A one-dimensional mixture of four Bose gases with contact repulsion

Spinless particles fill an infinite line, with ħ = 1, total density 1 and pair potentials λc δ(x − x′). We bound the ground-state energy per particle, E, at λ = 0.05, 0.2, 1 and 10.

Species | Density | Mass | c with A | c with B | c with C | c with D
A (boson) | 0.2 | 1 | 2 | 2 | 2 | 2
B (boson) | 0.2 | 1 | 2 | 5 | 2 | 5
C (boson) | 0.5 | 1 | 2 | 2 | 4 | 4
D (boson) | 0.1 | 1 | 2 | 5 | 4 | 6

Bounds on E and e(γ) are rounded outwards (lower ones down, upper ones up). Gaps come from the printed numbers.

A Lieb–Liniger gas of density n, inverse mass μ and coupling g has the energy density μn³e(γ)/2, with γ = g/(μn). Here e rises from γ at weak coupling to π²/3, and is enclosed from its integral equation, at the unrounded γ. The lowest state of any symmetry is bosonic, so this is a lower bound for any set of species that share μ and g. Split H into such pieces, where the μ's of those that hold a species add to at most its 1/mass, and the g's of those that hold a pair to at most its λc. The pieces' energies add to a lower bound.

λ | Piece | n | μ | g | γ | e(γ) ≥ | Energy
0.05 | ABCD | 1 | 0.56 | 0.1 | 0.179 | 0.1486 | 0.04161
0.05 | BD | 0.3 | 0.13 | 0.1 | 2.56 | 1.230 | 0.00216
0.05 | CD | 0.6 | 0.31 | 0.097 | 0.522 | 0.3790 | 0.01269
0.05 | B | 0.2 | 0.31 | 0.05 | 0.806 | 0.5405 | 0.00067
0.05 | C | 0.5 | 0.13 | 0.003 | 0.0462 | 0.04208 | 0.00034
So E ≥ 0.0574. Unused coupling: BD 0.05, CD 0.003, DD 0.003.
0.2 | ABCD | 1 | 0.63 | 0.4 | 0.635 | 0.44598 | 0.14048
0.2 | CD | 0.6 | 0.367 | 0.4 | 1.82 | 0.98476 | 0.03903
0.2 | B | 0.2 | 0.37 | 0.6 | 8.11 | 2.1565 | 0.00319
0.2 | D | 0.1 | 0.003 | 0.4 | 1330 | 3.2800 | 5×10⁻⁶
So E ≥ 0.1827. Unused coupling: BD 0.6.
1 | ABCD | 1 | 0.8 | 2 | 2.50 | 1.2117 | 0.4847
1 | CD | 0.6 | 0.196 | 2 | 17.0 | 2.6417 | 0.0559
1 | B | 0.2 | 0.2 | 3 | 75.0 | 3.1213 | 0.0025
1 | D | 0.1 | 0.004 | 2 | 5000 | 3.2872 | 7×10⁻⁶
So E ≥ 0.543. Unused coupling: BD 3.
10 | ABCD | 1 | 1 | 20 | 20.0 | 2.724 | 1.3620
So E ≥ 1.362. Unused coupling: BB 30, BD 30, CC 20, CD 20, DD 40.

From above, a group of species shares one Lieb–Liniger wavefunction, with μ averaged over its particles and g over its pairs. Groups that overlap are independent, and add the mean field λc n n′ for each two of their species. Separate domains divide the line; n is then the density inside one, and its energy is weighted by its share.

λ | Group | Domain (share) | n | μ | g | γ | e(γ) ≤ | Energy
0.05 | A | 1 (0.27) | 20/27 | 1 | 0.1 | 0.135 | 0.1152 | 0.00632
0.05 | D | 1 (0.27) | 10/27 | 1 | 0.3 | 0.810 | 0.5425 | 0.00372
0.05 | B | 2 (0.73) | 20/73 | 1 | 0.25 | 0.913 | 0.5956 | 0.00447
0.05 | C | 2 (0.73) | 50/73 | 1 | 0.2 | 0.292 | 0.2306 | 0.02705
Mean field adds 0.02111, so E ≤ 0.0627.
0.2 | A | 1 (0.27) | 20/27 | 1 | 0.4 | 0.540 | 0.3903 | 0.02142
0.2 | D | 1 (0.27) | 10/27 | 1 | 1.2 | 3.24 | 1.414 | 0.00970
0.2 | B | 2 (0.73) | 20/73 | 1 | 1 | 3.65 | 1.510 | 0.01133
0.2 | C | 2 (0.73) | 50/73 | 1 | 0.8 | 1.17 | 0.7189 | 0.08431
Mean field adds 0.08442, so E ≤ 0.2112.
1 | ABC | 1 (0.88) | 45/44 | 1 | 224/81 | 2.70 | 1.272 | 0.5987
1 | D | 2 (0.12) | 5/6 | 1 | 6 | 7.20 | 2.065 | 0.0717
So E ≤ 0.671.
10 | ABC | 1 (0.9) | 1 | 1 | 2240/81 | 27.7 | 2.864 | 1.2888
10 | D | 2 (0.1) | 1 | 1 | 60 | 60.0 | 3.082 | 0.1541
So E ≤ 1.443.

Method | λ = 0.05 | λ = 0.2 | λ = 1 | λ = 10
E ≥, pieces of one species (0.03 s per λ) | 0.0240 | 0.0688 | 0.156 | 0.222
E ≥, pieces of up to two species (0.1 s) | 0.0434 | 0.1328 | 0.342 | 0.567
E ≥, pieces of up to three species (0.2 s) | 0.0535 | 0.1673 | 0.458 | 1.012
E ≥, pieces of up to four species (0.2 s) | 0.0574 | 0.1827 | 0.543 | 1.362
E ≤, all independent | 0.0651 | 0.2329 | 0.977 | 8.423
E ≤, one group | 0.0631 | 0.2118 | 0.674 | 1.446
E ≤, all apart | 0.0798 | 0.2590 | 0.761 | 1.476
E ≤, best grouping | 0.0627 | 0.2112 | 0.671 | 1.443
best gap/upper bound | 8.5% | 13% | 19% | 5.6%